Choosing operators to bound an observable: one C–C σ bond and one C–H σ bond of 1,4-dioxane

1,4-dioxane (C₄H₈O₂, SMILES C1COCCO1, with its heavy atoms numbered from the left). Bond lengths in Å: C4–C5 1.53; C5–H14 1.09. We keep 4 electrons in 4 atom-centred combinations of RHF/6-31G orbitals, and freeze the other 44. They are 1 = sp(C4→C5), 2 = sp(C5→C4), 3 = sp(C5→H14), 4 = s(H14).

Let a_p and b_p remove an up and a down electron from orbital p, and E_pq = a_p†a_q + b_p†b_q. Then H = Σ h_pq E_pq + ½ Σ (pq|rs) (E_pq E_rs − δ_qr E_ps) is defined by these rounded integrals, with h_pq = h_qp and (pq|rs) = (qp|rs) = (rs|pq). Any others are set to zero. That can drop small repulsion integrals. With that and the rounding, this H is only a model of the active space. Energies are in millihartree.
h11 = −1607, h22 = −1960, h33 = −1972, h44 = −1506, h12 = −468, h13 = −48, h14 = −33, h23 = −134, h24 = −57, h34 = −414
(11|11) = 794, (11|22) = 487, (11|33) = 369, (11|44) = 256, (22|22) = 794, (22|33) = 651, (22|44) = 372, (33|33) = 806, (33|44) = 493, (44|44) = 815
(12|12) = 14, (13|13) = 5, (23|23) = 68, (24|24) = 6, (34|34) = 14
(11|12) = 22, (11|13) = −23, (11|14) = −6, (11|23) = 19, (11|24) = 14, (11|34) = −6, (22|12) = 22, (22|13) = 2, (22|14) = −3, (22|23) = 24, (22|24) = 22, (22|34) = −23, (33|12) = −4, (33|13) = 17, (33|14) = −2, (33|23) = 29, (33|24) = 8, (44|13) = 12, (44|14) = −2, (44|23) = 24, (44|24) = −20, (44|34) = 27
(12|13) = −2, (12|23) = 5, (13|23) = −2, (23|24) = −6, (23|34) = 7, (24|34) = −3

E₀ is the lowest energy of this finite-basis H for 4 electrons with total spin 0. ⟨H⟩ is linear in the moments γ_pq = ⟨E_pq⟩ and Γ(pq|rs) = ⟨E_pq E_rs⟩ − δ_qr γ_ps, the spin-free one- and two-electron reduced density matrices (RDMs). As H is real, we can take the state to be real, with γ_pq = γ_qp and Γ(pq|rs) = Γ(rs|pq) = Γ(qp|sr). Minimizing ⟨H⟩ over all values of the moments that meet a chosen set of necessary conditions is a semidefinite program, and gives a lower bound (the variational 2-RDM method, or bootstrap).

Our operators are the excitations E_pq, the triplet excitations M_pq = √6 b_p†a_q, the singlet pairs S_pq = b_q a_p + b_p a_q, the triplet pairs T_pq = √6 a_q a_p, the hole pairs S† and T†, and c_p = √2 a_p and c†. The square roots only clear fractions. Averaging a state over all directions of its spin leaves γ and Γ unchanged, so we always do so, for trial states too. Then γ and Γ determine the averages of our operators' products. Normal ordering gives
⟨E_pq†E_rs⟩ = δ_pr γ_qs + Γ(qp|rs)
⟨M_pq†M_rs⟩ = 3δ_pr γ_qs − Γ(qp|rs) − 2Γ(qs|rp)
⟨S_pq†S_rs⟩ = Γ(pr|qs) + Γ(ps|qr)

The N-representability conditions that we impose are:
- Sum rules, two for the number of electrons and one for the total spin: Σ γ_pp = 4, Σ_r Γ(pq|rr) = 3γ_pq and Σ_r Γ(pr|rq) = 0.
- Box bounds: 0 ≤ γ_pp ≤ 2, 0 ≤ Γ(pp|qq) ≤ 4, and any other γ is within ±1 and Γ within ±2.
- ⟨A†A⟩ ≥ 0 for each single operator A above.
- The square O†O has ⟨O†O⟩ ≥ 0 for every real combination O of the operators in a chosen basis, so that their moment matrix ⟨A†B⟩ is positive semidefinite. It has a block for each type of operator, and the constant 1 counts as type E. Complete blocks give the P (S, T), Q (S†, T†) and G (E, M) conditions.

This H is small enough to diagonalize, so we do that first. To make a trial state, we take the main kets of the exact lowest state, and optimize and round their amplitudes. This trial state, which we don't normalize, gives an upper bound. In its kets, pq creates the singlet pair a_p†b_q† + a_q†b_p†, and pp creates a_p†b_p†.
ψ = 200|12 34⟩ + 189|12 33⟩ + 169|11 33⟩ + 167|22 34⟩ + 164|11 34⟩ + 151|22 33⟩ + 139|12 44⟩ + 128|22 44⟩ + 108|11 44⟩ + 8|14 23⟩ − 5|11 22⟩ − 5|13 44⟩ − 5|23 44⟩ − 5|33 44⟩ − 4|11 23⟩
Its energy is U ≈ −5907.040, and its correlation energy, counted from the determinant of its most occupied natural orbitals, is 30. The orbitals hold 1.00, 1.00, 1.12 and 0.88 electrons. By the gap we mean U minus the lower bound, and by a gain or loss a rise or fall of the lower bound. We also solve with complete blocks beforehand, and use that bound and E₀ to judge our progress and decide when to stop.

We want to bound X = γ12 in the lowest state with this number and spin. It is the bond order between orbitals 1 and 2, and is 0.9846 in ψ. That lowest state has ⟨H⟩ ≤ U, so we add that to the conditions, and find the least and the greatest X that they allow. We start from the 4 operators that come nearest to annihilating ψ, add 20 by a greedy search for the energy's bound, and drop 2 that add little to it. That gives this basis:
Complete blocks: S†, T
Block S: all but S11, S12, S13 and S14

We first find the interval that complete blocks allow, so that we can stop if ours gets nearly as narrow. At each step we look for single operators or groups of up to three that would rule out the solution at either end, and shortlist them by cheap estimates that use ψ. We try each candidate by solving for both ends again, and keep the one that narrows the interval most per operator. Those that we show or work through are picked afterwards: the winner, the best for each end and for the energy, and a sample that favours the better ones. We give each with the lowest eigenvalue that its block would have at each end's solution, and with what it would gain for the energy's own lower bound. The ends are rounded outwards, and their rises and falls follow from the rounded ends. Choices are made before rounding, and ties or very near ties are broken arbitrarily. Gains, losses and computed bounds follow from the rounded gaps, so a very small gain or loss shows as zero. Moments, matrix entries, weights and other diagnostics are each rounded from unrounded values, so they can disagree in the last digits, or show as zero when small. Numbers are computed in floating point unless they are called proved. Proved bounds are also rounded outwards, and the proof rounds U up. By the minimizer we mean the optimal moments, taken near their analytic centre if they aren't unique.

Step 1. Now 0.8855 ≤ X ≤ 0.9995, and the gap is 31.8. We try 12 candidates, and show 9.
The solution with the least X has Γ(12|34) = 1.22 (0.99 in ψ; coefficient 0 in ⟨H⟩) and Γ(24|42) = −0.60 (−0.43 in ψ; coefficient 6 in ⟨H⟩, counting every term with this moment). For A = S24, B = S23 and C = S13,
⟨A†A⟩ = Γ(22|44) + Γ(24|42) = 0.594
⟨A†B⟩ = Γ(22|34) + Γ(23|42) = 0.497, ⟨B†B⟩ = Γ(22|33) + Γ(23|32) = 0.42
⟨A†C⟩ = Γ(12|34) + Γ(14|32) = 0.642, ⟨B†C⟩ = Γ(12|33) + Γ(13|32) = 0.476, ⟨C†C⟩ = Γ(11|33) + Γ(13|31) = 0.70
So O = A − 0.6B − 0.5C has ⟨O†O⟩ = −0.033, against 0.041 in ψ.
add | eigenvalue at the least X | at the greatest | rise of the least X | fall of the greatest | gain for the energy
E22, E34, E44 | −0.12 | 0.27 | 0.0115 | 0.0000 | 0.0
M11, M21 | −0.085 | −0.0010 | 0.0048 | 0.0001 | 1.5
M12, M21 | 0.024 | −0.031 | 0.0000 | 0.0004 | 0.4
M21, M22 | 0.0013 | −0.029 | 0.0000 | 0.0003 | 1.2
M33, M44 | 0.012 | −0.029 | 0.0000 | 0.0004 | 0.8
S11 | −0.085 | −0.011 | 0.0020 | 0.0001 | 0.7
S11, S12 | −0.24 | −0.16 | 0.0157 | 0.0004 | 2.5
S12 | −0.15 | −0.14 | 0.0030 | 0.0003 | 1.7
S13 | −0.021 | −0.038 | 0.0021 | 0.0006 | 0.6
We keep S11 and S12.

Step 2. Now 0.9012 ≤ X ≤ 0.9991, and the gap is 29.27. We try 10 candidates, and show 9.
The solution with the least X has Γ(11|33) = 1.43 (1.14 in ψ). For A = E33, B = E11 and C = E34,
⟨A†A⟩ = γ33 + Γ(33|33) = 1.58
⟨A†B⟩ = Γ(11|33) = 1.43, ⟨B†B⟩ = γ11 + Γ(11|11) = 1.28
⟨A†C⟩ = γ34 + Γ(33|34) = 1.49, ⟨B†C⟩ = Γ(11|34) = 0.89, ⟨C†C⟩ = γ44 + Γ(34|43) = 1.54
So O = A − 0.7B − 0.5C has ⟨O†O⟩ = −0.28, against 0.26 in ψ.
add | at the least | at the greatest | rise | fall | energy
E11, E33, E34 | −0.16 | 0.013 | 0.0288 | 0.0000 | 9.66
E11, E33, E43 | −0.064 | 0.29 | 0.0031 | 0.0000 | 0.00
E22, E34, E44 | −0.12 | 0.25 | 0.0091 | 0.0000 | 0.00
M11, M22 | −0.0083 | −0.024 | 0.0001 | 0.0007 | 1.56
M12, M21 | −0.0083 | −0.024 | 0.0001 | 0.0007 | 1.54
M21, M22 | −0.0073 | −0.025 | 0.0001 | 0.0007 | 1.50
M33, M44 | −0.0083 | −0.024 | 0.0001 | 0.0007 | 1.56
S13 | −0.019 | −0.026 | 0.0002 | 0.0007 | 0.14
S14 | −0.030 | −0.025 | 0.0003 | 0.0006 | 0.16
We keep E11, E33 and E34.

Step 3. Now 0.9300 ≤ X ≤ 0.9991, and the gap is 19.61. We try 21 candidates, and show 5.
The solution with the greatest X has Γ(22|22) = 0.48 (0.42 in ψ) and γ12 = 0.999 (0.985 in ψ; coefficient −936 in ⟨H⟩). For A = M21 and B = M22,
⟨A†A⟩ = 3γ11 − 2Γ(11|22) − Γ(12|21) = 1.416
⟨A†B⟩ = 3γ12 − 3Γ(12|22) = 1.511, ⟨B†B⟩ = 3γ22 − 3Γ(22|22) = 1.559
So O = A − B has ⟨O†O⟩ = −0.047, against 0.048 in ψ.
add | at the least | at the greatest | rise | fall | energy
E13 | −0.00015 | 0.013 | 0.0001 | 0.0000 | 0.02
E32 | −0.000034 | 0.012 | 0.0000 | 0.0000 | 0.01
E43, E44 | −0.066 | −0.012 | 0.0218 | 0.0011 | 10.47
M21, M22 | −0.043 | −0.025 | 0.0051 | 0.0007 | 4.83
S13 | −0.084 | −0.026 | 0.0019 | 0.0007 | 1.19
We keep E43 and E44.

Step 4. Now 0.9518 ≤ X ≤ 0.9980, and the gap is 9.14. We try 18 candidates, and show 7.
The solution with the least X has Γ(11|22) = 0.670 (0.58 in ψ), Γ(12|21) = 0.668 (0.58 in ψ; coefficient 14 in ⟨H⟩), γ11 = 0.997, γ22 = 1.003 and Γ(12|12) = 0.339. For O = M12 + M21,
⟨O†O⟩ = [3γ22 − 2Γ(11|22) − Γ(12|21)] + [3γ11 − 2Γ(11|22) − Γ(12|21)] − 6Γ(12|12) = 1.001 + 0.983 − 2.034 = −0.050, against 0.012 in ψ.
add | at the least | at the greatest | rise | fall | energy
E22 | −0.0079 | −0.0038 | 0.0029 | 0.0005 | 1.18
1 | −0.0041 | −0.0023 | 0.0029 | 0.0005 | 1.18
E14 | −0.00015 | −0.00027 | 0.0001 | 0.0000 | 0.03
E41 | −0.00077 | −0.00013 | 0.0001 | 0.0000 | 0.00
M12, M21 | −0.026 | −0.024 | 0.0026 | 0.0010 | 2.20
M21, M22 | −0.025 | −0.026 | 0.0024 | 0.0011 | 2.41
S13 | −0.042 | −0.043 | 0.0017 | 0.0010 | 1.71
We keep E22, which counts the electrons in sp(C5→C4).

Step 5. Now 0.9547 ≤ X ≤ 0.9975, and the gap is 7.96. We try 18 candidates, and show 8.
The solution with the least X has Γ(11|22) = 0.66 (0.58 in ψ) and Γ(11|11) = 0.34 (0.42 in ψ). For A = E11, B = E22, C = E12 and D = E21,
⟨A†A⟩ = γ11 + Γ(11|11) = 1.340
⟨A†B⟩ = Γ(11|22) = 0.6606, ⟨B†B⟩ = γ22 + Γ(22|22) = 1.352
⟨A†C⟩ = γ12 + Γ(11|12) = 1.4299, ⟨B†C⟩ = Γ(12|22) = 0.4794, ⟨C†C⟩ = γ22 + Γ(12|21) = 1.662
⟨A†D⟩ = Γ(11|12) = 0.4751, ⟨B†D⟩ = γ12 + Γ(12|22) = 1.4341, ⟨C†D⟩ = Γ(12|12) = 0.346, ⟨D†D⟩ = γ11 + Γ(12|21) = 1.655
So O = A − B − 0.7C + 0.7D has ⟨O†O⟩ = −0.016, against 0.054 in ψ.
add | at the least | at the greatest | rise | fall | energy
E12 | −0.011 | −0.0087 | 0.0001 | 0.0002 | 0.02
E12, E21 | −0.024 | −0.014 | 0.0037 | 0.0019 | 2.70
E14 | −0.00041 | −0.00048 | 0.0002 | 0.0001 | 0.06
E24 | −0.00013 | −0.00052 | 0.0001 | 0.0001 | 0.05
E31 | −0.0014 | −0.00013 | 0.0002 | 0.0000 | 0.00
E32 | −0.00022 | −0.00034 | 0.0001 | 0.0001 | 0.05
M11, M12 | −0.018 | −0.019 | 0.0013 | 0.0010 | 1.83
M33, M44 | −0.017 | −0.020 | 0.0013 | 0.0010 | 1.78
We keep E12 and E21.

Step 6. Now 0.9584 ≤ X ≤ 0.9956, and the gap is 5.26. We try 18 candidates, and show 8.
The solution with the least X has Γ(14|32) = −0.39 (−0.48 in ψ; coefficient 0 in ⟨H⟩) and Γ(33|44) = 0.595 (0.582 in ψ). For A = M43, B = M33 and C = M12,
⟨A†A⟩ = 3γ33 − 2Γ(33|44) − Γ(34|43) = 1.582
⟨A†B⟩ = −3Γ(33|34) = −1.676, ⟨B†B⟩ = 3γ33 − 3Γ(33|33) = 1.787
⟨A†C⟩ = −Γ(12|34) − 2Γ(14|32) = −0.206, ⟨B†C⟩ = −Γ(12|33) − 2Γ(13|32) = −0.01, ⟨C†C⟩ = 3γ22 − 2Γ(11|22) − Γ(12|21) = 1.10
So O = A + 0.9B + 0.2C has ⟨O†O⟩ = −0.029, against 0.051 in ψ.
add | at the least | at the greatest | rise | fall | energy
E14 | −0.00048 | −0.00040 | 0.0002 | 0.0001 | 0.11
E31 | −0.0017 | −0.000078 | 0.0002 | 0.0000 | 0.03
E41, E42 | −0.0055 | −0.018 | 0.0005 | 0.0001 | 0.11
M12, M33, M43 | −0.017 | −0.014 | 0.0020 | 0.0005 | 0.98
M12, M43, M44 | −0.018 | −0.0060 | 0.0021 | 0.0002 | 0.89
M21, M22 | 0.0043 | −0.017 | 0.0000 | 0.0004 | 0.02
M33, M44 | 0.0034 | −0.015 | 0.0000 | 0.0005 | 0.03
S13 | −0.016 | −0.035 | 0.0005 | 0.0007 | 0.24
We keep S13, which takes a singlet pair from sp(C4→C5) and sp(C5→H14).

Step 7. Now 0.9589 ≤ X ≤ 0.9949, and the gap is 5.02. We try 16 candidates, and show 8.
The solution with the greatest X has Γ(11|11) = 0.45 (0.42 in ψ) and γ12 = 0.995 (0.985 in ψ; coefficient −936 in ⟨H⟩). For A = M12, B = M11 and C = M43,
⟨A†A⟩ = 3γ22 − 2Γ(11|22) − Γ(12|21) = 1.3515
⟨A†B⟩ = 3γ12 − 3Γ(11|12) = 1.4931, ⟨B†B⟩ = 3γ11 − 3Γ(11|11) = 1.6467
⟨A†C⟩ = −Γ(12|34) − 2Γ(14|32) = −0.066, ⟨B†C⟩ = −Γ(11|34) − 2Γ(13|41) = 0.009, ⟨C†C⟩ = 3γ33 − 2Γ(33|44) − Γ(34|43) = 1.62
So O = A − 0.9B + 0.05C has ⟨O†O⟩ = −0.0056, against 0.010 in ψ.
add | at the least | at the greatest | rise | fall | energy
E13 | −0.00053 | −0.000086 | 0.0002 | 0.0000 | 0.07
E13, E14, E24 | −0.0078 | −0.0010 | 0.0006 | 0.0001 | 0.17
E13, E23, E24 | −0.0051 | −0.00089 | 0.0006 | 0.0001 | 0.15
E31 | −0.00065 | −0.000081 | 0.0003 | 0.0000 | 0.08
E41 | −0.00081 | −0.000057 | 0.0004 | 0.0000 | 0.08
M11, M12, M43 | −0.016 | −0.0031 | 0.0029 | 0.0003 | 1.07
M12, M33, M43 | −0.017 | −0.0028 | 0.0025 | 0.0003 | 0.97
M12, M43, M44 | −0.018 | −0.0032 | 0.0028 | 0.0003 | 1.01
We keep M11, M12 and M43.

Step 8. Now 0.9618 ≤ X ≤ 0.9946, and the gap is 3.95. We try 20 candidates, and show 9.
The solution with the least X has Γ(14|32) = −0.44 (−0.48 in ψ; coefficient 0 in ⟨H⟩) and Γ(11|22) = 0.63 (0.58 in ψ). For A = M12, B = M43, C = M44 and D = M11,
⟨A†A⟩ = 3γ22 − 2Γ(11|22) − Γ(12|21) = 1.125
⟨A†B⟩ = −Γ(12|34) − 2Γ(14|32) = −0.142, ⟨B†B⟩ = 3γ33 − 2Γ(33|44) − Γ(34|43) = 1.611
⟨A†C⟩ = −Γ(12|44) − 2Γ(14|42) = 0.010, ⟨B†C⟩ = 3γ34 − 3Γ(34|44) = 1.680, ⟨C†C⟩ = 3γ44 − 3Γ(44|44) = 1.758
⟨A†D⟩ = 3γ12 − 3Γ(11|12) = 1.449, ⟨B†D⟩ = −Γ(11|34) − 2Γ(13|41) = 0.013, ⟨C†D⟩ = −Γ(11|44) − 2Γ(14|41) = 0.163, ⟨D†D⟩ = 3γ11 − 3Γ(11|11) = 1.89
So O = A + B − 0.9C − 0.7D has ⟨O†O⟩ = −0.081, against 0.035 in ψ.
add | at the least | at the greatest | rise | fall | energy
E13 | −0.00051 | −0.000086 | 0.0002 | 0.0001 | 0.04
E23 | −0.00023 | −0.000076 | 0.0001 | 0.0001 | 0.02
E24 | −0.00031 | −0.00016 | 0.0001 | 0.0001 | 0.05
E41 | −0.0010 | −0.00014 | 0.0005 | 0.0001 | 0.15
E42 | −0.0010 | −0.00026 | 0.0008 | 0.0001 | 0.20
M21, M34, M44 | −0.029 | −0.0079 | 0.0019 | 0.0005 | 0.66
M22 | −0.0028 | −0.0014 | 0.0003 | 0.0001 | 0.06
M34 | −0.00058 | −0.00018 | 0.0000 | 0.0000 | 0.01
M44 | −0.025 | −0.0050 | 0.0017 | 0.0003 | 0.58
We keep M44, which flips the spin in s(H14).

Step 9. Now 0.9635 ≤ X ≤ 0.9943, and the gap is 3.37. We try 21 candidates, and show 8.
The solution with the least X has Γ(23|32) = −0.613 (−0.57 in ψ; coefficient 68 in ⟨H⟩), Γ(14|41) = −0.488 (−0.45 in ψ; coefficient 0 in ⟨H⟩), γ11 = 0.998, γ22 = 1.002 and Γ(14|32) = −0.458. For O = E32 + 0.9 E41,
⟨O†O⟩ = [γ22 + Γ(23|32)] + 0.81[γ11 + Γ(14|41)] + 1.8Γ(14|32) = 0.389 + 0.413 − 0.824 = −0.022, against 0.012 in ψ.
add | at the least | at the greatest | rise | fall | energy
E32, E41 | −0.013 | −0.0028 | 0.0019 | 0.0001 | 0.53
E14, E23 | −0.013 | −0.0036 | 0.0019 | 0.0001 | 0.53
E23 | −0.00044 | −0.00011 | 0.0003 | 0.0000 | 0.07
E24 | −0.00053 | −0.00023 | 0.0003 | 0.0001 | 0.10
E31 | −0.00083 | −0.00021 | 0.0005 | 0.0000 | 0.12
E41 | −0.00073 | −0.00012 | 0.0004 | 0.0000 | 0.08
M21 | −0.0015 | −0.0022 | 0.0001 | 0.0001 | 0.06
S14 | −0.0060 | −0.0081 | 0.0001 | 0.0001 | 0.03
We keep E32 and E41.

We have added 17 operators. We stop here to keep the program small. A greedy search for the energy's bound, in which we allow larger groups, would have added the constant, E12, E13, E21, E22, E33, E34, E43, E44, M11, M12, M21, M34, M43, S11, S12 and S13 instead.
basis | least X | greatest X | energy's gap
chosen for X | 0.9654 | 0.9942 | 2.843
chosen for the energy | 0.9640 | 0.9941 | 3.19
complete | 0.9742 | 0.9911 | 1.058

For a proof, we bound H + fX from below with our basis, where 1/|f| is about the multiplier of the energy condition at each end. The certificates, rounded to rational numbers and verified in exact arithmetic, prove that in every state with this number and spin:
⟨H⟩ + 280X ≥ −5636.71, so ⟨H⟩ ≤ −5907.03 gives X ≥ 0.9654.
⟨H⟩ − 730X ≥ −6632.75, so ⟨H⟩ ≤ −5907.03 gives X ≤ 0.9942.
So we have proved 0.9654 ≤ X ≤ 0.9942 in the lowest state of this H with this number and spin. The exact state from our earlier diagonalization has X ≈ 0.9842.